Bottom of the lowest band, from local energies, in a simple cubic lattice with space group P2₁3

A particle in the infinite continuum has H = −∇² + V, where

V = −0.2 C₁ − 0.8 C₂ − C₃
C₁ = sin(x + y) + sin(x − y) + cyclic
C₂ = cos x cos y cos z
C₃ = sin x sin y sin z

Lengths are in units of a/2π and energies of (2πħ/a)²/2m, for a cube of side a. Reciprocal vectors G = (h, j, l) have integer entries, and |G|² = h² + j² + l². Bound the least energy E₀, which is measured from V's mean. “+ cyclic” adds the two images, under x → y → z → x, of all the terms before it in its sum.

Bounds are rounded outwards (lower ones down, upper ones up). Percentages come from the printed numbers.

Term by term V ≥ −(0.2×6 + 0.8×1 + 1×1) = −3, and subdividing the cell proves V ≥ v = −1.27. To improve on E₀ ≥ −1.27, write H = (∇ + ∇S)†·(∇ + ∇S) + ε, with S real and periodic. Here ε = V + ∇²S − |∇S|² is the local energy of exp(−S). The first term is nonnegative and annihilates exp(−S), so min ε ≤ E₀ ≤ max ε (Barta).

Build S from C₁, C₂ and C₃. Each symmetrized wave C below has −∇²C = tC, so its coefficient in ∇Cᵢ·∇Cⱼ is that in CᵢCⱼ times (tᵢ + tⱼ − t)/2.

wave | t | size at most
C₁ | 2 | 6
C₂ | 3 | 1
C₃ | 3 | 1
C₄ = cos 2x + cos 2y + cos 2z | 4 | 3
C₅ = cos(2x + y) − cos(2x − y) + cyclic | 5 | 6
C₆ = sin(2x + z) + sin(2x − z) + cyclic | 5 | 6
C₇ = sin 2x cos y sin z + cyclic | 6 | 3
C₈ = cos(2x + 2y) + cos(2x − 2y) + cyclic | 8 | 6
C₉ = cos 2x sin 2y sin z + cyclic | 9 | 3
C₁₀ = sin 2x cos 2y cos z + cyclic | 9 | 3
C₁₁ = cos 2x cos 2y cos 2z | 12 | 1
C₁₂ = sin 2x sin 2y sin 2z | 12 | 1

C₁² = 3 + 4 C₇ − (1/2) C₈, so |∇C₁|² = 6 − 4 C₇ + C₈
C₁C₂ = (1/4) C₆ + (1/2) C₁₀, so ∇C₁·∇C₂ = −C₁₀
C₁C₃ = −(1/4) C₅ − (1/2) C₉, so ∇C₁·∇C₃ = C₉
C₂² = 1/8 + (1/8) C₄ + (1/16) C₈ + (1/8) C₁₁, so |∇C₂|² = 3/8 + (1/8) C₄ − (1/16) C₈ − (3/8) C₁₁
C₂C₃ = (1/8) C₁₂, so ∇C₂·∇C₃ = −(3/8) C₁₂
C₃² = 1/8 − (1/8) C₄ + (1/16) C₈ − (1/8) C₁₁, so |∇C₃|² = 3/8 − (1/8) C₄ − (1/16) C₈ + (3/8) C₁₁

For S = s₁C₁ + s₂C₂ + s₃C₃, ε has mean −6 s₁² − 0.375 s₂² − 0.375 s₃², and its terms include C₁ times −0.2 − 2 s₁, C₂ times −0.8 − 3 s₂ and C₃ times −1 − 3 s₃.

The coefficients −0.1, −4/15 and −1/3 would make ∇²S cancel V. Tuned for a term-by-term estimate, S = −0.1 C₁ − 0.27 C₂ − 0.33 C₃ gives
ε = −0.128175 + 0.01 C₂ − 0.01 C₃ + 0.0045 C₄ + 0.04 C₇ + 0.0013625 C₈ − 0.066 C₉ + 0.054 C₁₀ − 0.0135 C₁₁ + 0.066825 C₁₂.
The waves add up to at most 0.6020 in size, so E₀ ≥ −0.731.

Tuned for the true minimum, S = −0.089 C₁ − 0.23 C₂ − 0.3 C₃ gives
ε = −0.1011135 − 0.022 C₁ − 0.11 C₂ − 0.1 C₃ + 0.0046375 C₄ + 0.031684 C₇ + 0.00101025 C₈ − 0.0534 C₉ + 0.04094 C₁₀ − 0.0139125 C₁₁ + 0.05175 C₁₂.
Subdivision proves −0.245 ≤ ε ≤ 0.13 everywhere.

Since min ε is concave in S, it can be maximized numerically, and then proved by subdivision. The listed waves join S in order of their terms' sizes in the last ε above. The shortfall is measured from the upper end of −0.12486 ≤ E₀ ≤ −0.12485, which Ritz's method and a Schur complement give in 605 fully symmetric functions (the ground state is positive, so it has that symmetry).

waves in S | rounded coefficients of C₁, C₂, C₃ | E₀ ≥ | relative shortfall | time
C₁, C₂ and C₃ | −0.089, −0.22, −0.30 | −0.241 | 93% | 0.1 s
+ C₉, C₁₀ | −0.094, −0.24, −0.31 | −0.204 | 63% | 0.4 s
+ C₄, C₇, C₁₂ | −0.097, −0.26, −0.33 | −0.145 | 16% | 2.5 s
+ C₅, C₆, C₈, C₁₁ | −0.097, −0.26, −0.33 | −0.139 | 11% | 4.5 s
+ 12 more from the previous row's ε | −0.098, −0.26, −0.33 | −0.1279 | 2.4% | 0.97 s

The dual of the first row minimizes the energy over densities subject only to the uncertainty relation ⟨−∇²⟩ ≥ ⟨C₁⟩²/⟨6 − 4 C₇ + C₈⟩ and those for other mixtures of C₁, C₂ and C₃. These means are uncertified:

mean of | relaxed density | ground state
C₁ | 0.98 | 0.56
C₂ | 0.091 | 0.063
C₃ | 0.16 | 0.08
−∇² | 0.19 | 0.12

Second-order perturbation theory gives −0.2²×3/2 − 0.8²×(1/8)/3 − 1²×(1/8)/3 ≈ −0.1283, which is provably too low, by about 2.8% of |E₀|.